Ground state of 22 particles with the Riesz repulsion 1/r² in a hard-walled disc

22 identical classical particles are confined to the disc ρ ≤ 1 in 2 dimensions. Each of the 231 pairs adds v = 1/r², with r the straight-line distance. Enclose the lowest energy E₀ over all configurations.

Bounds are rounded outwards (lower ones down, upper ones up). Gaps come from the printed bounds, and shares of the gap are rounded so that they add up.

The tangent in r² at r = 1.45 gives v ≥ 0.95124 − 0.22622r² (rounded outwards). All points lie in a ball of squared radius 1, so Σ_pairs r² ≤ 484, and E₀ ≥ 110. A regular 22-gon at ρ = 1 has the distances 0.285, 0.563, 0.831, 1.081, 1.31, 1.511, 1.683, 1.819, 1.919, 1.98, 2. Unrounded, they give v = 12.34, 3.150, 1.449, 0.8553, 0.5830, 0.4377, 0.3533, 0.3021, 0.2716, 0.2552, 0.2500, so E₀ ≤ 443.

The best of 600 numerical descents (one mirror line), with its particles grouped by ρ, and with distances and energies from the unrounded positions:
particles | ρ | azimuths φ (°) | nearest r | Σv within
1 | 9×10⁻⁵ | – | 0.511 | 0
5 | 0.512 | 2 74 146 218 290 | 0.49 to 0.51 | 19.11
16 | 1 | 0 23 45 67 90 113 135 158 180 202 225 248 270 293 315 337 | 0.39 | 170.03
Pairs between rows add 19.11 (1 with 2), 16.00 (1 with 3), 108.29 (2 with 3). The total, verified and rounded up, gives E₀ ≤ 332.54.

Let K(x, x′) = Σ_m K_m(ρ, ρ′) cos m(φ − φ′). If each K_m is a positive semidefinite form in a few functions of ρ, then Σ_ij K, with i = j included, is a sum of squares. Subtracting it and sharing the one-body terms among the pairs gives E₀ ≥ 231 min [v − 2K(x, x′) + W(x) + W(x′)] with W = −K(x, x)/21. With functions adapted to the trial configuration above, a semidefinite program picks K at sampled positions, and the minimum is then bounded rigorously on small cells that cover all positions. Its dual, the relaxed optimum, is a pair distribution that no configuration need have. The table gives its (uncertified) particle count and mean ρ in zones cut midway between the rows above. Gaps are relative to 22a|v′(a)| = 292, with a = 0.388 the median nearest distance.
functions for m = 0, 1, … | relaxed optimum | lower bound | gap | seconds
3 2 1 1 1 | 0.44 at 0.22, 1.64 at 0.4, 19.92 at 1 | 234.1 | 34% | 4.0
4 3 2 2 1 1 1 1 | 0.03 at 0.12, 4.04 at 0.42, 17.93 at 1 | 295.9 | 13% | 4.4
6 4 4 3 3 2 2 2 1 1 1 | 0.11 at 0.08, 5.13 at 0.46, 16.76 at 1 | 325.89 | 2.3% | 6.5
8 6 5 5 5 4 4 3 3 3 2 2 1 1 1 1 1 | 1 at ≈0, 5.49 at 0.53, 15.51 at 1 | 331.87 | 0.23% | 8.5
10 8 8 7 7 6 6 6 5 5 4 4 4 3 3 2 2 2 2 1 1 1 1 | 1 at ≈0, 5.47 at 0.52, 15.53 at 1 | 331.94 | 0.21% | 13

A harmonic costs nothing on a thin ring where its own sum vanishes. On the trial's largest row, the unrounded angles give Σ_ij cos m(φ − φ′) = 1×10⁻⁵, 1×10⁻⁹, 0, 3×10⁻⁷, 0.02, 0.0002, 3×10⁻⁸, 0, 2×10⁻⁸, 0.0004, 0.08, 7×10⁻⁶, 0, 2×10⁻⁸ for m = 1 to 14. Of the best kernel's gap of 0.60 (with shares from unrounded values), 48% is the trial's Σ_ij K, led by m = 0 (30%), m = 10 (12%) and m = 5 (4%). Passing from sampled positions to whole cells loses 21%, and the rest is pairs above the minimum.

The number n of particles with ρ < 0.75 is 6 in the trial and 6.47 in the best kernel's relaxed optimum. Once n is fixed, pairs with two, one or no particles there can have separate minima. For n = 6 a new kernel gives 15 × 0.8195 + 96 × 1.56438 + 120 × 1.41511 ≥ 332.28. One more kernel is made for n = 0 to 5 together and one for n = 7 to 22 together (44 s in all), and each n takes the best bound from any kernel, the earlier ones included:
n | E, at least
0 to 3 | 344.59
4 | 340.36
5 | 335.09
6 | 332.28
7 | 332.43
8 | 334.64
9 to 22 | 337.05
Bounds above 332.54 rule out all but n = 6 and 7 for a ground state. In all, 332.28 ≤ E₀ ≤ 332.54, a gap of 0.089% against the tangent's 76%.